The one-dimensional soft-Coulomb model of Li₂³⁺

Three electrons on a continuous line repel by w(r) = 1/√(r² + 0.25), in atomic units. Fixed nuclei of charges 3 and 3 at x = −1 and 1 attract each with v(x) = −3/√((x + 1)² + 0.25) − 3/√((x − 1)² + 0.25). E is the lowest doublet. Nuclear repulsion is not included.

Bounds, including those on v, orbital energies and Onsager's cost, are rounded outwards (lower ones down, upper ones up). Gaps and the percentage recovered come from the printed numbers.

Cutting the line at ±5 with Neumann conditions can only lower E, and v ≥ −1.243 outside. With one, two or three electrons out there, their repulsion dropped and the rest bounded as below, the energy is at least −11.267 − 1.243 = −12.510, −6.085 − 2 × 1.243 = −8.571 or −3 × 1.243 = −3.729. So a lower bound for |x| < 5 holds on the whole line, up to −12.510.

At the nuclei, v(1) = −3/√4.25 − 6 = −7.455. Inside the cuts, orbitals 1 to 7 have energies of at least −6.085, −5.574, −3.717, −2.666, −1.933, −1.488, −1.176. Dropping w gives E ≥ −2 × 6.085 − 5.574 = −17.744.

Onsager: w is positive definite, so the three electrons with countercharges 1.3 and 1.3 at −1 and 1 have energy ≥ 0, self-terms included. In place of their repulsion, v becomes −1.7/√((x + 1)² + 0.25) − 1.7/√((x − 1)² + 0.25), at a cost of ½(3 + 1.3² + 1.3²)w(0) + 1.69w(2) ≤ 7.200. The new levels inside the cuts give E ≥ −2 × 3.342 − 2.797 − 7.200 = −16.681, recovering 41% of w's effect (about 2.61).

A preliminary trial state gives E ≤ −15.13. Bazley's inequality w ≥ P[P(w + c)⁻¹P]⁻¹P − c holds for any projection P and shift c > 0. If P keeps the orbital products with energy under the cutoff −15.13 + 3c, all others stay at or above −15.13, and a finite matrix gives the bound. Projected singly, the pairs in the orbitals (1,1,2), even or odd under exchange, would trade means for harmonic means:
pair | number | ⟨w⟩ | 1/⟨1/(w + 0.2)⟩ − 0.2
(1,1) even | 1 | 1.085 | 0.878
(1,2) odd | 1.5 | 1.015 − 0.413 ≈ 0.602 | 0.550
(1,2) even | 0.5 | 1.015 + 0.413 ≈ 1.428 | 1.284
First order is about −17.744 + 1.085 + 1.5 × 0.602 + 0.5 × 1.428 ≈ −15.042. The cutoff −14.53 keeps seven doublets and gives −15.216. The best trial state's main configurations in the first eight orbitals have these uncertified weights.
orbitals | energy | in that matrix's lowest state | in the best trial state (hard-wall orbitals)
(1,1,2) | −2 × 6.085 − 5.574 = −17.744 | 0.9781 | 0.9686
(1,2,3) | −6.085 − 5.574 − 3.717 = −15.376 | 0.0174 | 0.0202
(1,1,4) | −2 × 6.085 − 2.666 = −14.836 | 0.0045 | 0.0067
(2,3,3) | −5.574 − 2 × 3.717 = −13.008 | left out | 0.0012
(1,2,5) | −6.085 − 5.574 − 1.933 = −13.592 | left out | 0.0010
(1,3,4) | −6.085 − 3.717 − 2.666 = −12.468 | left out | 0.0004
(1,2,7) | −6.085 − 5.574 − 1.176 = −12.835 | left out | 0.0003
all others | – | under 0.0005 | 0.0016

Rayleigh–Ritz with walls at ±5 gives upper bounds, and gaps are relative to w's effect, 2.61.
c | cutoff | Neumann states | lower | upper | gap | time
0.2 | −14.53 | 7 | −15.22 | −15.11 | 4.2% | 50 ms
0.7 | −13.03 | 19 | −15.179 | −15.119 | 2.3% | 50 ms
1.5 | −10.63 | 53 | −15.149 | −15.132 | 0.65% | 80 ms
3 | −6.13 | 213 | −15.1394 | −15.1353 | 0.16% | 0.11 s
7 | 5.87 | 1208 | −15.13665 | −15.13630 | 0.013% | 1.3 s
At the fixed cutoff −6.13, c = 0.15 gives −15.1493, c = 1.5 gives −15.1417, c = 3 gives −15.1394 and c = 3.3 gives only the omitted states' −6.13 − 3 × 3.3 = −16.03. Altogether −15.13665 ≤ E ≤ −15.13630.

Moving the two nuclei gives:
distance | nuclear repulsion | that plus E
1 | 9w(1) = 8.0498 | [−9.8001, −9.7983]
1.5 | 9w(1.5) = 5.6921 | [−10.5997, −10.5983]
2 | 9w(2) = 4.365641 | [−10.77101, −10.77065]
2.5 | 9w(2.5) = 3.5301 | [−10.8203, −10.8164]
3.5 | 9w(3.5) = 2.5456 | [−10.9038, −10.8995]
The total falls at each step outwards.